The order of levels in a three-term power-law potential in three dimensions

(a) A particle in three dimensions has H = −∇² + V with V = r³/4 + r/4 − 1/r (ħ²/2m = 1). Let E(n, ℓ) be the level with n radial nodes and angular momentum ℓ ≥ 0. Place E(1, 0) among the nodeless levels E(0, ℓ).
(b) As in (a), with V = r³/2 + r/4 − 1/r.

Bounds are rounded outwards (lower ones down, upper ones up). Percentages come from the rounded numbers as printed.

(a) Sector ℓ = 0. Here ∇²ψ = ψ″ + 2ψ′/r, with weight r². Let ξ = P exp(−∫W dr) have one node. States that vanish at ξ's node form a subspace of codimension one, on which Barta's argument works on each side, so E(1, 0) ≥ inf U with U = Hξ/ξ = V + div W − W² + (2WP′ − ∇²P)/P and div W = W′ + 2W/r. W is chosen to cancel the pole, and primes mean d/dr. Take P = r − 6/5 and W = 29r/30 − 49/150. Then
  2WP′ − ∇²P = 29r/15 − 49/75 − 2/r = (29/15 + 5/(3r))(r − 6/5)
  V + div W − W² = r³/4 − 841r²/900 + 3967r/4500 + 62849/22500 − 124/(75r)
  U = r³/4 − 841r²/900 + 3967r/4500 + 106349/22500 + 1/(75r)
  r(U − 189/40) = r⁴/4 − 841r³/900 + 3967r²/4500 + 73r/45000 + 1/75 = (1/4)r²(r − 841/450)² + 6779r²/810000 + 73r/45000 + 1/75 ≥ 0
so E(1, 0) ≥ 189/40 > 4.72.

Take φ = r e^(−2r) and the orthogonal χ = (r − 5/4)φ. Matrix elements are taken as (g, Hh) = ∫(g′h′ + Vgh). Averaging over the normalized φ², ⟨rⁿ⁺¹⟩/⟨rⁿ⟩ = (n + 5)/4, so ⟨1/r²⟩ = 4/3, ⟨1/r⟩ = 1, ⟨r⟩ = 5/4, ⟨r²⟩ = 15/8, ⟨r³⟩ = 105/32, ⟨r⁴⟩ = 105/16 and ⟨r⁵⟩ = 945/64. Then
  (φ, Hφ) = ⟨r³/4 + r/4 + 4 − 5/r + 1/r²⟩ = 105/128 + 5/16 + 4 − 5 + 4/3 = 563/384
  (φ, Hχ) = ⟨r⁴/4 − 5r³/16 + r²/4 + 59r/16 − 12 + 33/(4r) − 5/(4r²)⟩ = 105/64 − 525/512 + 15/32 + 295/64 − 12 + 33/4 − 5/3 = 425/1536
  (χ, Hχ) = ⟨r⁵/4 − 5r⁴/8 + 41r³/64 + 27r²/8 − 1191r/64 + 111/4 − 205/(16r) + 25/(16r²)⟩ = 945/256 − 525/128 + 4305/2048 + 405/64 − 5955/256 + 111/4 − 205/16 + 25/12 = 10931/6144
  ‖χ‖² = ⟨r² − 5r/2 + 25/16⟩ = 15/8 − 25/8 + 25/16 = 5/16
The Ritz values solve (E − 563/384)(E − 10931/1920) = 36125/147456, so E(0, 0) ≤ 2291/640 − √((2029/960)² + 36125/147456) < 1.41 and E(1, 0) ≤ 2291/640 + √((2029/960)² + 36125/147456) < 5.76.

Sector ℓ = 1, where ψ = rf(r) times a harmonic and the weight is r⁴. The state f = e^(−a²r²/2) has ⟨rⁿ⁺²⟩/⟨rⁿ⟩ = (n + 5)/(2a²) and ⟨r⟩ = 8/(3√π·a), and kinetic energy 5a²/2. So ⟨H⟩ = 5a²/2 + 2/(√π·a³) + 2/(3√π·a) − 4a/(3√π), which has a minimum near a = 0.976, and a = 1 gives E(0, 1) ≤ 5/2 + 2/√π + 2/(3√π) − 4/(3√π) = 5/2 + 4/(3√π) < 3.26.

Sector ℓ = 3, where ψ = r³f(r) times a harmonic and the weight is r⁸. Here H ≥ inf U with U = V + div W − W² and div W = W′ + 8W/r. For W = 2,
  div W = 16/r and W² = 4
  U = r³/4 + r/4 − 4 + 15/r
  r(U − 239/40) = r⁴/4 + r²/4 − 399r/40 + 15 = (1/4)(r² − 17/4)² + (19/8)(r − 21/10)² + 17/1600 ≥ 0
so E(0, 3) ≥ 239/40 > 5.97.

So E(0, 1) < E(1, 0) < E(0, 3), with 4.72 ≤ E(1, 0) ≤ 5.76, a width of 28% of its numerical height above E(0, 0). These bounds don't place E(0, 2). Numerically (uncertified), E(1, 0) ≈ 4.939, E(0, 0) ≈ 1.199, E(0, 1) ≈ 3.245, E(0, 2) ≈ 5.147 and E(0, 3) ≈ 7.074.

(b) Sector ℓ = 0. Here ∇²ψ = ψ″ + 2ψ′/r, with weight r². The isotonic potential V₀ = 961r²/625 − 51/(400r²) has levels eₙ = (31/25)(4n + 27/10). Since
  r²(V − V₀ + 13/6) = r⁵/2 − 961r⁴/625 + r³/4 + 13r²/6 − r + 51/400 = (r − 15/8)²[(r − 1/4)²(r/2 + 1088/1875) + 107r²/15000 + 3937r/300000] + 1279r³/400000 + 7241r²/320000 ≥ 0
min–max gives E(1, 0) ≥ 2077/250 − 13/6 = 2303/375.

Take φ = r² e^(−3r) and the orthogonal χ = (r − 7/6)φ. Averaging over the normalized φ², ⟨rⁿ⁺¹⟩/⟨rⁿ⟩ = (n + 7)/6, so ⟨1/r²⟩ = 6/5, ⟨1/r⟩ = 1, ⟨r⟩ = 7/6, ⟨r²⟩ = 14/9, ⟨r³⟩ = 7/3, ⟨r⁴⟩ = 35/9 and ⟨r⁵⟩ = 385/54. Then
  (φ, Hφ) = ⟨r³/2 + r/4 + 9 − 13/r + 4/r²⟩ = 7/6 + 7/24 + 9 − 13 + 24/5 = 271/120
  (φ, Hχ) = ⟨r⁴/2 − 7r³/12 + r²/4 + 209r/24 − 53/2 + 127/(6r) − 14/(3r²)⟩ = 35/18 − 49/36 + 7/18 + 1463/144 − 53/2 + 127/6 − 28/5 = 143/720
  (χ, Hχ) = ⟨r⁵/2 − 7r⁴/6 + 67r³/72 + 101r²/12 − 5711r/144 + 703/12 − 1141/(36r) + 49/(9r²)⟩ = 385/108 − 245/54 + 469/216 + 707/54 − 39977/864 + 703/12 − 1141/36 + 98/15 = 6239/4320
  ‖χ‖² = ⟨r² − 7r/3 + 49/36⟩ = 14/9 − 49/18 + 49/36 = 7/36
The Ritz values solve (E − 271/120)(E − 6239/840) = 20449/100800, so E(0, 0) ≤ 339/70 − √((2171/840)² + 20449/100800) < 2.22 and E(1, 0) ≤ 339/70 + √((2171/840)² + 20449/100800) < 7.47.

Sector ℓ = 1, where ψ = rf(r) times a harmonic and the weight is r⁴. The state f = e^(−a²r²/2) has ⟨rⁿ⁺²⟩/⟨rⁿ⟩ = (n + 5)/(2a²) and ⟨r⟩ = 8/(3√π·a), and kinetic energy 5a²/2. So ⟨H⟩ = 5a²/2 + 4/(√π·a³) + 2/(3√π·a) − 4a/(3√π), which has a minimum near a = 1.11, and a = 9/8 gives E(0, 1) ≤ 405/128 + 2048/(729√π) + 16/(27√π) − 3/(2√π) < 4.24.

Sector ℓ = 3, where ψ = r³f(r) times a harmonic and the weight is r⁸. Here H ≥ inf U with U = V + div W − W² and div W = W′ + 8W/r. For W = 2,
  div W = 16/r and W² = 4
  U = r³/2 + r/4 − 4 + 15/r
  r(U − 123/16) = r⁴/2 + r²/4 − 187r/16 + 15 = (r − 7/4)²(r²/2 + 7r/4 + 119/32) + (9/8)(r − 43/24)² ≥ 0
so E(0, 3) ≥ 123/16 > 7.68.

So E(0, 1) < E(1, 0) < E(0, 3), with 6.14 ≤ E(1, 0) ≤ 7.47, a width of 27% of its numerical height above E(0, 0). These bounds don't place E(0, 2). Numerically (uncertified), E(1, 0) ≈ 6.497, E(0, 0) ≈ 1.656, E(0, 1) ≈ 4.232, E(0, 2) ≈ 6.684 and E(0, 3) ≈ 9.186.